A correlation in the Ising antiferromagnet on the trilayer square lattice

The infinite trilayer square lattice has sites A, B and C in each cell (x,y). The bonds are A–A(1,0), A–A(0,1), A–B, B–B(1,0), B–B(0,1), B–C, C–C(1,0), C–C(0,1) and their translates, where a bare letter means cell 0. Each site has a spin + or −, and δᵢⱼ is 1 for equal spins and 0 otherwise. The Boltzmann weight has a factor (2/3)^δᵢⱼ for each bond. Up to a shift of the energy's zero, that is H = −ΣJσᵢσⱼ with βJ = −0.203. Bound ⟨δᵢⱼ⟩ on sites C and C(1,0), averaged over the lattice's symmetries, in any periodic Gibbs state.

Bounds are rounded outwards (lower ones down, upper ones up), and the gaps between them come from the printed numbers.

Averaging over lattice symmetries and reversing all spins keeps a state Gibbs. In a Gibbs state any finite set of free sites has Boltzmann probabilities given its boundary (the Dobrushin–Lanford–Ruelle equations), but the boundary's distribution is unknown. So any quantity's average lies between its least and greatest conditional mean, and terms that average to zero by symmetry may be added to it first. The tables give these conditional means, with one boundary state for each distinct row of means, and in each ⟨X⟩ is the wanted average.

Let site 0 = A be free, with the boundary 1 = A(1,0), 2 = A(−1,0), 3 = A(0,1), 4 = A(0,−1), 5 = B. Take X = (δ₀₁ + δ₀₂ + δ₀₃ + δ₀₄)/4.
boundary | odds +:− | X
+++++ | 32:243 | 32/275
++++− | 8:27 | 8/35
+++−+ | 8:27 | 51/140
+++−− | 2:3 | 9/20
++−−+ | 2:3 | 1/2
X is least at +++++, so ⟨X⟩ ≥ 32/275. X is greatest at ++−−+, so ⟨X⟩ ≤ 1/2.

Let sites 0 = A and 1 = A(0,1) be free, with the boundary 2 = A(1,0), 3 = A(−1,0), 4 = A(0,−1), 5 = B, 6 = A(1,1), 7 = A(−1,1), 8 = A(0,2), 9 = B(0,1). Take X = δ₀₁ and Y = (δ₀₂ + δ₀₃ + δ₁₆ + δ₁₇)/4. By symmetry ⟨X⟩ = ⟨Y⟩.
boundary | odds ++:+−:−+:−− | X | Y | X + (6/11)(X − Y) | X − (3/8)(X − Y)
++++++++ | 256:1944:1944:6561 | 0.637 | 0.206 | 0.872 | 0.475
+++++++− | 64:216:486:729 | 61/115 | 83/299 | 0.668 | 0.436
++++++−− | 32:48:243:162 | 2/5 | 71/194 | 0.419 | 0.387
+++++−++ | 64:216:486:729 | 61/115 | 0.3436 | 0.632 | 0.460
+++++−+− | 32:48:243:162 | 2/5 | 129/388 | 0.437 | 0.375
+++++−−− | 96:64:729:216 | 24/85 | 285/884 | 0.261 | 0.297
++++−−++ | 32:48:243:162 | 2/5 | 29/97 | 0.455 | 0.362
++++−−+− | 96:64:729:216 | 24/85 | 44/221 | 0.328 | 0.251
++++−−−− | 864:256:6561:864 | 0.2022 | 0.1311 | 0.241 | 0.176
+++−+++− | 16:54:54:81 | 97/205 | 14/41 | 0.545 | 0.424
+++−++−− | 8:12:27:18 | 2/5 | 11/26 | 0.387 | 0.409
+++−+−++ | 16:54:54:81 | 97/205 | 69/164 | 0.502 | 0.454
+++−+−+− | 8:12:27:18 | 2/5 | 21/52 | 0.398 | 0.401
+++−+−−− | 24:16:81:24 | 48/145 | 45/116 | 0.300 | 0.352
+++−−−++ | 8:12:27:18 | 2/5 | 5/13 | 0.408 | 0.394
+++−−−+− | 24:16:81:24 | 48/145 | 8/29 | 0.361 | 0.310
++−−++−− | 2:3:3:2 | 2/5 | 1/2 | 0.345 | 0.438
++−−+−++ | 8:27:12:18 | 2/5 | 27/52 | 0.335 | 0.445
++−−+−−− | 18:12:27:8 | 2/5 | 25/52 | 0.356 | 0.430
+−+++−++ | 16:54:54:81 | 97/205 | 1/2 | 0.459 | 317/656
+−+++−−− | 24:16:81:24 | 48/145 | 1/2 | 381/1595 | 0.394
X + (6/11)(X − Y) is least at +−+++−−−, so ⟨X⟩ ≥ 381/1595. X − (3/8)(X − Y) is greatest at +−+++−++, so ⟨X⟩ ≤ 317/656.

Using every such identity gives a linear program for the boundary states' probabilities. Each row below adds one set of free sites, which replaces any that it contains. Gaps are relative to |⟨δᵢⱼ⟩ − 1/2|, the distance from random states, which is 0.118 at the Monte Carlo estimate ⟨δᵢⱼ⟩ ≈ 0.382.
region added | unknowns | ⟨δᵢⱼ⟩ ≥ | ⟨δᵢⱼ⟩ ≤ | gap | time
each single site | 16 | 0.138 | 0.500 | 307% | 0.01 s
A, A(0,1) | 58 | 0.275 | 0.448 | 147% | 0.02 s
A, B | 103 | 0.276 | 0.448 | 146% | 0.03 s
B, B(0,1) | 219 | 0.282 | 0.448 | 141% | 0.07 s
A, A(1,0), A(0,1) | 443 | 0.311 | 0.426 | 97% | 0.2 s
A, A(0,1), A(0,2) | 755 | 0.318 | 0.422 | 88% | 1 s
A, A(1,0), A(0,1), A(1,1) | 781 | 0.318 | 0.419 | 86% | 0.8 s
A(1,−1), A, A(1,0), A(2,0), A(1,1) | 1,087 | 0.319 | 0.414 | 81% | 2 s
A(1,−1), A, A(1,0), B(1,0), A(2,0), A(1,1) | 1,032 | 0.319 | 0.413 | 80% | 4 s

In row 4, the range is [0.202, 0.637] from one region and its own symmetries alone, the same with identities between single sites and [0.278, 0.448] with those between pairs. The largest shifts, in total variation, that each neighbour alone can cause in a site's distribution sum to as much as 6×5/26 ≈ 1.15, so Dobrushin's criterion does not apply. With the weight (2/3)^(δᵢⱼ) changed to w^(δᵢⱼ), row 4 gives [0.009, 0.424] at w = 1/3, [0.084, 0.434] at w = 1/2, [0.411, 0.463] at w = 4/5 and [0.456, 0.474] at w = 7/8.